Ground-state phase diagram of the hard-core lattice gas on the chain

The infinite chain has a site at every integer x, and R is the distance between two sites. Each site has an occupation n = 0 or 1, and H = Σ V nᵢnⱼ − Σ μ nᵢ, counting each pair once, with couplings labelled by symmetry class. No two particles may form a pair of class 1, 2 or 3.

class | R² | example | pairs per site
1 | 1 | 0 to 1 | 1
2 | 4 | 0 to 2 | 1
3 | 9 | 0 to 3 | 1
4 | 16 | −3 to 1 | 1
5 | 25 | −4 to 1 | 1

Bound the ground-state energy per site, E₀, for all real V₄, V₅ and μ.

With spatial averages θ = ⟨n⟩ and P = ⟨nᵢnⱼ⟩, the energy per site is E = −μθ + V₄P₄ + V₅P₅. An inequality that holds in every state of a small cluster can be averaged over all the cluster's symmetry images. That makes it a linear constraint on these moments in any configuration, periodic or not. Below, a, b, c, … are the values on a cluster's sites, in order, and brackets give the classes of their pairs.

On the straight row a at −4, b at 0, c at 1 [bc excluded; ab in class 4; ac in 5], the integer N = b+c−a has ⟨N⟩ = θ and ⟨N²⟩ = 3θ − 2P₄ − 2P₅, so N(N−1) ≥ 0 gives L₁ = θ − P₄ − P₅ ≥ 0.
On the straight row a at −2, b at −1, c at 0, d at 1, e at 2, f at 3 [ab, ac, ad, bc, bd, be, cd, ce, cf, de, df, ef excluded; ae, bf in 4; af in 5], N = a+b+c+d+e+f has ⟨N⟩ = 6θ and ⟨N²⟩ = 6θ + 4P₄ + 2P₅, so (N−1)(N−2) ≥ 0 gives L₂ = 1 − 6θ + 2P₄ + P₅ ≥ 0.

These, with the obvious P₄ ≥ 0 and P₅ ≥ 0, enclose a polytope with 4 vertices. As E is linear, its least value at a vertex bounds E₀ from below.

vertex | k with Lₖ = 0 | θ | P₄ | P₅ | E
I | 1 | 0 | 0 | 0 | 0
II | 1, 2 | 1/4 | 1/4 | 0 | (V₄ − μ)/4
III | 1, 2 | 1/5 | 0 | 1/5 | (V₅ − μ)/5
IV | 2 | 1/6 | 0 | 0 | −μ/6

Periodic structures realize these:
I: the empty lattice.
II: particles only where x ≡ 0 mod 4 (4-site cell).
III: particles only where x ≡ 0 mod 5 (5-site cell).
IV: particles only where x ≡ 0 mod 6 (6-site cell).

As all 4 are realized, the bound is always exact. A realized vertex is a ground state wherever no adjacent vertex (in brackets) is lower:
I: V₄ ≥ μ (II), V₅ ≥ μ (III), μ ≤ 0 (IV).
II: μ ≥ V₄ (I), 4V₅ + μ ≥ 5V₄ (III), μ ≥ 3V₄ (IV).
III: μ ≥ V₅ (I), 5V₄ ≥ 4V₅ + μ (II), μ ≥ 6V₅ (IV).
IV: μ ≥ 0 (I), 3V₄ ≥ μ (II), 6V₅ ≥ μ (III).

The last table starts from the box in which each moment has its own range, and admits the Lₖ by cluster size. It counts the region's vertices and those that a structure realizes. The searches whose results were kept took under 0.01 s, with candidate clusters and inequalities already listed.

inequalities | vertices | realized | relative volume
none | 8 | 1 | 720
up to 3 sites | 4 | 1 | 120
up to 6 sites | 4 | 4 | 1.00